The third gap of the optical superlattice −5 cos 6x + 10 cos 8x

An atom on the infinite line has H = −d²/dx² + V with V = −5 cos 6x + 10 cos 8x, of period π, in recoil units. Bound the gap between bands 3 and 4.

Bounds are rounded outwards (lower ones down, upper ones up). Percentages, and bounds on the gap for this V, come from the printed numbers.

V is even, so by Floquet theory gap n lies between the levels aₙ and bₙ that grow out of cos nx and sin nx. Here they are a₃ and b₃, of antiperiod π. Subdividing the period proves V ≥ v = −13.9, against −15 from the amplitudes alone.

a₃ is the second level among cos x, cos 3x, cos 5x, …, where
V cos x = −2.5 cos 5x + 2.5 cos 7x + 5 cos 9x
V cos 3x = −2.5 cos 3x + 5 cos 5x − 2.5 cos 9x + 5 cos 11x
V cos 5x = −2.5 cos x + 5 cos 3x − 2.5 cos 11x + 5 cos 13x
Twice the mean of f(H − E)g, for f and g up to cos 5x, is the matrix

  [1 − E, 0, −2.5]
  [0, 6.5 − E, 5]
  [−2.5, 5, 25 − E]

At E = 5.32 its pivots in Gaussian elimination (exact in sign) are −4.32, 1.18 and −0.0597. As two are negative, min–max gives a₃ < 5.32. On the omitted waves H − E ≥ q² + v − E, where q ≥ 7 is the wave number. So the Schur complement is at least the matrix minus Σ uuᵀ/(q² + v − E), with u each wave's column of couplings. For the lower bound take E = 4.97:

omitted | u | denominator
cos 7x | (2.5, 0, 0) | 49 − 13.9 − 4.97 = 30.13
cos 9x | (5, −2.5, 0) | 81 − 13.9 − 4.97 = 62.13
cos 11x | (0, 5, −2.5) | 121 − 13.9 − 4.97 = 102.13
cos 13x | (0, 0, 5) | 169 − 13.9 − 4.97 = 150.13

The entries that change are
(1, 1): −3.97 − 6.25/30.13 − 25/62.13 ≈ −4.5798
(1, 2): 0 + 12.5/62.13 ≈ 0.2012
(2, 2): 1.53 − 6.25/62.13 − 25/102.13 ≈ 1.1846
(2, 3): 5 + 12.5/102.13 ≈ 5.1224
(3, 3): 20.03 − 6.25/102.13 − 25/150.13 ≈ 19.8023

The pivots become −4.58, 1.19 and 0.114. As only one is negative, a₃ ≥ 4.97.

b₃ is the second level among sin x, sin 3x, sin 5x, …, where
V sin x = 2.5 sin 5x − 7.5 sin 7x + 5 sin 9x
V sin 3x = 2.5 sin 3x − 5 sin 5x − 2.5 sin 9x + 5 sin 11x
V sin 5x = 2.5 sin x − 5 sin 3x − 2.5 sin 11x + 5 sin 13x
Up to sin 5x the matrix is

  [1 − E, 0, 2.5]
  [0, 11.5 − E, −5]
  [2.5, −5, 25 − E]

At E = 9.92 its pivots are −8.92, 1.58 and −0.0421. As two are negative, b₃ < 9.92. For the lower bound take E = 9.65:

omitted | u | denominator
sin 7x | (−7.5, 0, 0) | 49 − 13.9 − 9.65 = 25.45
sin 9x | (5, −2.5, 0) | 81 − 13.9 − 9.65 = 57.45
sin 11x | (0, 5, −2.5) | 121 − 13.9 − 9.65 = 97.45
sin 13x | (0, 0, 5) | 169 − 13.9 − 9.65 = 145.45

The entries that change are
(1, 1): −8.65 − 56.25/25.45 − 25/57.45 ≈ −11.29538
(1, 2): 0 + 12.5/57.45 ≈ 0.21758
(2, 2): 1.85 − 6.25/57.45 − 25/97.45 ≈ 1.48467
(2, 3): −5 + 12.5/97.45 ≈ −4.87173
(3, 3): 15.35 − 6.25/97.45 − 25/145.45 ≈ 15.11398

The pivots become −11.3, 1.49 and 0.0400. As only one is negative, b₃ ≥ 9.65.

So 4.33 ≤ b₃ − a₃ ≤ 4.95. With other numbers of waves in each sector:

waves | a₃ | b₃ | uncertainty/gap | time
2 | [3.6, 6.6] | [6.5, 11.6] | 173% | 3 ms
3 | [4.97, 5.32] | [9.65, 9.92] | 13% | 3 ms
4 | [4.97, 5.32] | [9.66, 9.91] | 13% | 2 ms
5 | [4.98, 5.28] | [9.67, 9.86] | 10% | 2 ms
6 | [5.0186, 5.0273] | [9.693, 9.708] | 0.51% | 3 ms
7 | [5.01931, 5.01973] | [9.69444, 9.69473] | 0.015% | 2 ms
8 | [5.01932, 5.01969] | [9.69444, 9.69473] | 0.014% | 2 ms
9 | [5.01933, 5.01952] | [9.694458, 9.694538] | 0.0058% | 2 ms
10 | [5.0193385, 5.0193413] | [9.6944613, 9.6944663] | 0.00017% | 2 ms

The gap therefore lies in [4.6751200, 4.6751278].

Perturbatively, a₃ − b₃ is about twice the amplitude for scattering from wave number −3 to 3. Keeping only forward steps:
−3 → 3: −2.5
Twice that is about −5.00, which is 1.07 times the true value.

Changing one amplitude:

amplitude of cos 8x | a₃ − b₃
−10 | [−4.71, −4.70]
0 | [−5.00, −4.99]
5 | [−4.91, −4.90]
10 | [−4.68, −4.67]
20 | [−4.08, −4.07]
30 | [−3.34, −3.33]